The dipole moment μ_z of norbornene from energy bounds alone

Norbornene, C₇H₁₀, has the SMILES C1=CC2CCC1C2, whose order numbers its heavy atoms. The conformer taken has these (x, y, z) in Å and their images under x → −x: C1 (−0.67, 0.53, 1.39), C3 (1.13, −0.31, 0.21), C4 (0.78, 0.51, −1.08), C7 (0, −1.37, 0.18), H on C1 (−1.33, 1.12, 2.02), H on C3 (2.16, −0.68, 0.24), H on C4 (1.21, 1.52, −1.05), H on C4 (1.18, 0.01, −1.97), H on C7 (0, −1.98, −0.74), H on C7 (0, −2.02, 1.05). Ĥ is the Coulomb Hamiltonian of 2 electrons (50 more are frozen) in 20 orbitals: 16a′² of Hartree–Fock (RHF) in cc-pVDZ, and the 19 virtual combinations closest to the STO-3G space. Its rounded integrals define a finite-basis problem, not the continuum one. Energies are in mEh, with totals counted from E(RHF) = −270.881 Eh. The lowest Fock levels are 16a′ −335, 11a″ 288, 17a′ 515 (33% on H), 18a′ 533 and 12a″ 540 (27% on C7). Percentages are uncertified weights of orbitals on atoms (all H together) and, below, of vectors in excitations i → a of the RHF determinant (only the largest are listed).

ψ is the lowest of 110 ¹A′ states (in Cs), and A is the dipole moment μ_z, Σqz over all charges q, about the centre of nuclear charge (in D). Operators are projected on these states. Enclose ⟨A⟩ in ψ from the concavity of the lowest energy of Ĥ + λA, using a sharp floor under the second level and these trial states, found anew at each λ in fixed orbitals: Ritz vectors in the Hartree–Fock determinant's Krylov spaces. Bounds are rounded outwards. Widths are taken from the printed bounds; other table entries, intermediate steps and diagnostics use unrounded values.

As exceptions, the worked example's bounds on ⟨A⟩, its δ, each λ* and ratios quoted in the text come from the printed numbers. The Ritz bound U is rounded up, and Temple's L down.

The RHF value is −0.233. A's spectrum lies between A₋ = −7.9 and A₊ = 26.5. With ψ as a trial state, the lowest ¹A′ level of Ĥ + λ(A + 0.2) obeys E₀(λ) ≤ E₀(0) + λ(⟨A⟩ + 0.2). So ⟨A⟩ is enclosed by a Ritz bound U ≥ E₀(0) and Temple's L = E − σ²/(β − E) ≤ E₀(±λ), where E and σ are a trial state's mean energy and spread. β is the second level (at λ = 0, 47% 16a′ → 17a′) rounded down, and is proved by an untimed Cholesky factorization after lifting the lowest state. λ is in mEh per D.

Krylov 4 (4 functions) has U = −18.8934. At λ = 2, L = −19.17184 − 4.2940²/(550 + 19.17184) ≈ −19.2043, so ⟨A⟩ ≥ −0.2 + (−19.2043 + 18.8934)/2 ≈ −0.356. At λ = −2, L = −18.69957 − 4.1008²/(544 + 18.69957) ≈ −18.7295, so ⟨A⟩ ≤ −0.2 + (−18.8934 + 18.7295)/2 ≈ −0.281.
λ | E | σ | β | L | ⟨A⟩
−10 | −18.8760 | 4.08 | 519 | −18.9070 | ≤ −0.198
−5 | −18.5783 | 4.01 | 537 | −18.6073 | ≤ −0.257
−2 | −18.6996 | 4.10 | 544 | −18.7295 | ≤ −0.281
−1 | −18.7856 | 4.14 | 546 | −18.8161 | ≤ −0.277
−0.5 | −18.8369 | 4.17 | 547 | −18.8676 | ≤ −0.251
0 | −18.8935 | 4.19 | 548 | −18.9245 | –
0.5 | −18.9553 | 4.21 | 549 | −18.9866 | ≥ −0.387
1 | −19.0224 | 4.24 | 549 | −19.0541 | ≥ −0.361
2 | −19.1718 | 4.29 | 550 | −19.2043 | ≥ −0.356
5 | −19.7377 | 4.49 | 552 | −19.7730 | ≥ −0.376
10 | −21.0415 | 5.01 | 546 | −21.0859 | ≥ −0.420

Summed over excited states, the uncertified curvature −E₀″(0) is χ = 2×1.95²/655 (74% 16a′ → 18a′) + 2×0.943²/742 (50% 16a′ → 21a′) + 2×1.11²/803 (57% 16a′ → 22a′) + 2×0.741²/845 (72% 16a′ → 23a′) + … ≈ 0.0211. If the uncertainty δ = U − L(0) = 0.0311 and χ stayed constant, ±λ would give a width of 2δ/λ + χλ, which is least, 0.072, at λ* = √(0.0622/0.0211) ≈ 1.7. Of the actual 0.075, rounding aside, about 58% comes from curvature, 26% from the errors of L and the rest from the error of U.

For each trial space, trying round λ in a range set by λ*, the excitation gap and A's spread, and with the width in units of 0.0854, the distance from RHF's −0.2333 to the uncertified true −0.3187:
trial | dimension | ms each | δ | λ* | best λ tried | lower | upper | width
RHF | 1 | <0.1 | 28 | 52 | 50, −20 | −2.0 | 1.9 | 46
Krylov 2 | 2 | 0.1 | 5.4 | 23 | ±20 | −0.9 | 0.3 | 14
Krylov 4 | 4 | 0.2 | 0.031 | 1.7 | ±2 | −0.356 | −0.281 | 0.88
Krylov 6 | 6 | 0.3 | 0.00013 | 0.11 | ±0.1 | −0.3211 | −0.3162 | 0.057

From Krylov 4 to Krylov 6, δ shrinks 240-fold and the width 15-fold. The RHF value, −0.23326, is first excluded by Krylov 4, and Krylov 6 proves that correlation in this space lowers ⟨A⟩ by 0.0829 to 0.0879 D. ⟨A⟩ is negative, as Krylov 4 is the first to prove. Of the uncertified shift, −0.0854, changes of occupation (chiefly 16a′ −0.049 and 11a″ +0.047) supply −0.0186. The other −0.0668 is off-diagonal, A_pq times the density matrix, with its largest terms from 11a″–14a″ (2×1.64×(−0.00634) ≈ −0.021), 11a″–16a″ (2×1.25×(−0.00388) ≈ −0.0097) and 16a′–21a′ (2×1.15×(−0.00414) ≈ −0.0095).